Bounds from concavity in the Kondo–Heisenberg model on the chain with third-neighbour bonds at n = 1

Spin-½ electrons move on an infinite one-dimensional lattice. Each site i also has a localized spin ½, labelled i′. The bonds are of two types:
  α (first neighbours): j–(j+1), with t = 1, J′ = 0.2
  β (third neighbours): j–(j+3), with t = −0.2, J′ = 0.01
Each site has four bonds.

  H = Σ_bonds [−t T_ij + J′ S_i′·S_j′] + Σ_sites J_K S_i·S_i′,

with T_ij = Σ_σ (c†_iσ c_jσ + h.c.) and S_i the spin at i. Here J_K = −4. There is n = 1 electron per site, and e is the ground-state energy per site. What do energy bounds at other values of J_K prove about w = ⟨∂H/∂J_K⟩ per site, in any ground state at J_K = −4?

Bounds on e and w are rounded outwards (lower ones down, upper ones up). Gaps come from the printed numbers.

Here w = ⟨S_i·S_i′⟩, averaged over equivalent terms. The ground state at J_K = −4 is a trial state at any other J_K, so e(J_K) ≤ e(−4) + (J_K + 4)w. A lower bound at a larger J_K therefore limits w from below, and one at a smaller J_K from above.

Lower bounds come from Anderson's argument. In a symmetry-averaged state equivalent terms have equal means, so one cell of H has the same mean as any cluster operator h with the same total coefficient for each type of term. That mean is at least the lowest level of h over all particle numbers. The coefficients are optimized on the sites 0 1 3, and then on 0 1 2 3 4, there with T_ij and S_i·S_j allowed on further pairs, in 2 s a point. Upper bounds are from matrix-product states of bond dimension up to 56. The gap between the two is given relative to the energy that the upper bound gains over uncorrelated sites, filled at random so as to minimize just the on-site terms.

At J_K = −4, with sites numbered from 1 as listed, the coefficients on three sites round to
  h = −T_12 + 0.2 T_13 − 2.96 S_1·S_1′ − 1.04 S_2·S_2′ + 0.2 S_1′·S_2′ + 0.01 S_1′·S_3′.
With 0, 1, 2, … electrons the lowest levels are about −0.15, −1.50, −2.540, −2.540, −2.540, −1.50, −0.15. The proved minimum gives e ≥ −2.5402 ≥ −2.541.

At J_K = −8, the coefficients on three sites round to
  h = −T_12 + 0.2 T_13 − 5.92 S_1·S_1′ − 2.08 S_2·S_2′ + 0.2 S_1′·S_2′ + 0.01 S_1′·S_3′.
The levels are about −0.15, −2.08, −3.176, −3.177, −3.176, −2.08, −0.15. The proved minimum gives e ≥ −3.1769 ≥ −3.177.

The table's other lower bounds, including all those on 5 sites, come from separate certificates that are not shown. Unless stated otherwise, what follows uses the better lower bound in each row.
J_K | lower bound, 3 sites | lower bound, 5 sites | upper bound | uncorrelated sites | gap
−16 | −4.780 | −4.400 | – | – | –
−12 | −3.941 | −3.498 | – | – | –
−8 | −3.177 | −2.661 | −2.590 | −2.000 | 12%
−6 | −2.838 | −2.284 | – | – | –
−4 | −2.541 | −1.954 | −1.857 | −1.000 | 11%
−3 | −2.413 | −1.812 | – | – | –
−2 | −2.304 | −1.692 | −1.582 | −0.500 | 10%
−1 | −2.224 | −1.602 | – | – | –
0 | −2.190 | −1.563 | – | – | –

The chords from J_K = −4 are:
  to −16: w ≤ (−1.857 + 4.400)/12 ≤ 0.212
  to −12: w ≤ (−1.857 + 3.498)/8 ≤ 0.206
  to −8: w ≤ (−1.857 + 2.661)/4 ≤ 0.201
  to −6: w ≤ (−1.857 + 2.284)/2 ≤ 0.214
  to −3: w ≥ (−1.812 + 1.857) ≥ 0.045
  to −2: w ≥ (−1.692 + 1.857)/2 ≥ 0.082
  to −1: w ≥ (−1.602 + 1.857)/3 ≥ 0.085
  to 0: w ≥ (−1.563 + 1.857)/4 ≥ 0.073
So 0.085 ≤ w ≤ 0.201, from J_K = −1 and −8. The trial state has 0.158 (uncertified). With three sites the range is −0.084 to 0.244. The short chord to −3 is not the best, and over so small a step the gap 0.097 amounts to 0.097 in w.

At J_K = −8 the best chords go to −4 and −16: w ≥ (−1.954 + 2.590)/4 ≥ 0.159 and w ≤ (−2.590 + 4.400)/8 ≤ 0.227, against 0.203 in the trial state.
At J_K = −2 the best chords go to 0 and −6: w ≥ (−1.563 + 1.582)/2 ≥ 0.009 and w ≤ (−1.582 + 2.284)/4 ≤ 0.176, against 0.114 in the trial state.
These two ranges overlap, so they do not prove that w changes at all. Concavity also fills in the table: e(−3.5) is at least the average of −1.954 and −1.812, so at least −1.883, and at most −1.857 + 0.5 × (0.201) ≤ −1.756.